Free energy of a mixed-spin Heisenberg cluster on a 3×3 grid with both diagonals

Quantum spins a, b, c, d, f, g, h, i of size 1/2 and e of size 2 have H = ΣJ S·S′ = 2 (a·b + a·d + b·c + b·d + b·f + c·f + d·g + d·h + f·h + f·i + g·h + h·i) + a·e + b·e + c·e + d·e + e·f + e·g + e·h + e·i. With ħ and Boltzmann's constant 1, bound F = −T ln Z at T = 2.

Bounds are rounded outwards (lower ones down, upper ones up), and the gaps between them come from the printed numbers.

There are 2⁸ × 5 = 1280 states. With X = S(S + 1) = 3/4 and 6, the means mₙ of Hⁿ over them are m₁ = 0, m₂ = ΣJ²XX′/3 = (12×4×(3/4)² + 8×(3/4)×6)/3 = 21 and, with 16 triangles, m₃ = (2/3)ΣΠ(JX) − ΣJ³XX′/6 = (2/3)(4×27/8 + 12×27/4) − 90/6 = 48. Exact integer traces give the next ones as 1317, 8313, 141960, 2804739/2.

Adding angular momenta, 2 (a·b + a·d + b·d) ≥ −3/2, e·(a + b + c + d + f + g + h + i) ≥ −10, 2 (b·c + b·f + c·f) ≥ −3/2, 2 (d·g + d·h + g·h) ≥ −3/2 and 2 (f·h + f·i + h·i) ≥ −3/2, so H ≥ −16. Parallel spins give the ceiling 14.

Z/1280 is the mean over the spectrum of φ(x) = exp(−(1/2)x), whose derivatives alternate in sign. A Gauss, Radau or Lobatto rule replaces the spectrum by a few weighted nodes with the same first K moments. It fixes none, one or both of those two ends as nodes, and the others are the roots of an orthogonal polynomial. By Hermite's remainder it overestimates Z if it has a node at −16, and otherwise underestimates it.
K = 2: Radau gives (21/277) φ(−16) + (256/277) φ(21/16) ≈ 226.0 + 0.5, so F ≥ −25.155.
   Radau gives (28/31) φ(−3/2) + (3/31) φ(14) ≈ 1.912 + 9×10⁻⁵, so F ≤ −15.605.
K = 3: Lobatto gives 0.031697 φ(−16) + 0.9035 φ(−90/203) + 0.06484 φ(14) ≈ 94.49 + 1.13 + 6×10⁻⁵, so F ≥ −23.430.
   Gauss, from the roots of 7x² − 16x − 147, gives 0.6210 φ((8 − √1093)/7) + 0.3790 φ((8 + √1093)/7) ≈ 3.720 + 0.020, so F ≤ −16.947.
K = 4: Radau, from the roots of 1901x² − 8432x − 34557, gives 0.0091378 φ(−16) + 0.7088 φ(−2.588) + 0.28202 φ(7.024) ≈ 27.24 + 2.59 + 0.01, so F ≥ −21.101.
   Radau, from the roots of 1001x² + 1288x − 15657, gives 0.4555724 φ(−4.650259) + 0.51741 φ(3.3635) + 0.027013 φ(14) ≈ 4.65960 + 0.09626 + 0.00002, so F ≤ −17.427.
K = 5: Lobatto, from the roots of 219991x² − 85535x − 3604377, gives 0.003361 φ(−16) + 0.5418 φ(−3.858) + 0.4331 φ(4.247) + 0.02176 φ(14) ≈ 10.02 + 3.73 + 0.05 + 2×10⁻⁵, so F ≥ −19.559.
   Gauss, from the roots of x³ − 5.605x² − 49.90x + 69.70, gives 0.3159 φ(−5.579) + 0.5801 φ(1.259) + 0.1040 φ(9.925) ≈ 5.141 + 0.309 + 0.001, so F ≤ −17.700.
K = 6: Radau, from the roots of x³ − 8.1122x² − 38.781x + 115.28, gives 0.0013014 φ(−16) + 0.40242 φ(−4.8361) + 0.5208 φ(2.222) + 0.07547 φ(10.73) ≈ 3.879 + 4.517 + 0.171 + 0.0004, so F ≥ −18.606.
   Radau, from the roots of x³ + 0.45185x² − 42.111x − 25.035, gives 0.20563 φ(−6.4112) + 0.55907 φ(−0.5957) + 0.22067 φ(6.555) + 0.014632 φ(14) ≈ 5.073 + 0.753 + 0.008 + 1×10⁻⁵, so F ≤ −17.836.

Twenty traces took 0.9 s. Gaps are relative to −T ln 1280 − F, which is 3.60 at the last row's midpoint, and some odd K are skipped.
K | F ≥ | F ≤ | gap
6 | −18.606 | −17.836 | 21%
7 | −18.107 | −17.881 | 6.3%
8 | −17.980 | −17.904 | 2.1%
9 | −17.926 | −17.909 | 0.47%
10 | −17.9165 | −17.9116 | 0.14%
12 | −17.91245 | −17.91222 | 0.0064%
14 | −17.9122530 | −17.9122456 | 0.00021%
15 | −17.91224705 | −17.91224624 | 2.3×10⁻⁵%
For the lower bound at K = 6, the bond-by-bond floor −30 gives −23.825, and the floor −10.31 from a certified diagonalization gives −18.076.

The susceptibility has χT = tr M²e^(−H/T)/Z, with M = ΣSᶻ. The same rules bound that trace, on the spectrum weighted by M², and it is divided by the opposite bound on Z. The mean of M² over all states is ΣX/3 = 4, that of M²H is (2/9)ΣJXX′ = 11, and higher powers of H give 122, 1909/2, 11201, 245975/2. With K = 12:
T | F ≥ | F ≤ | χT ≥ | χT ≤
8 | −58.427 | −58.426 | 2.892 | 2.893
4 | −30.777 | −30.776 | 2.191 | 2.192
2 | −17.913 | −17.912 | 1.415 | 1.416
1 | −12.65 | −12.52 | 0.66 | 0.92
1/2 | −13.42 | −10.56 | 0.0009 | no useful bound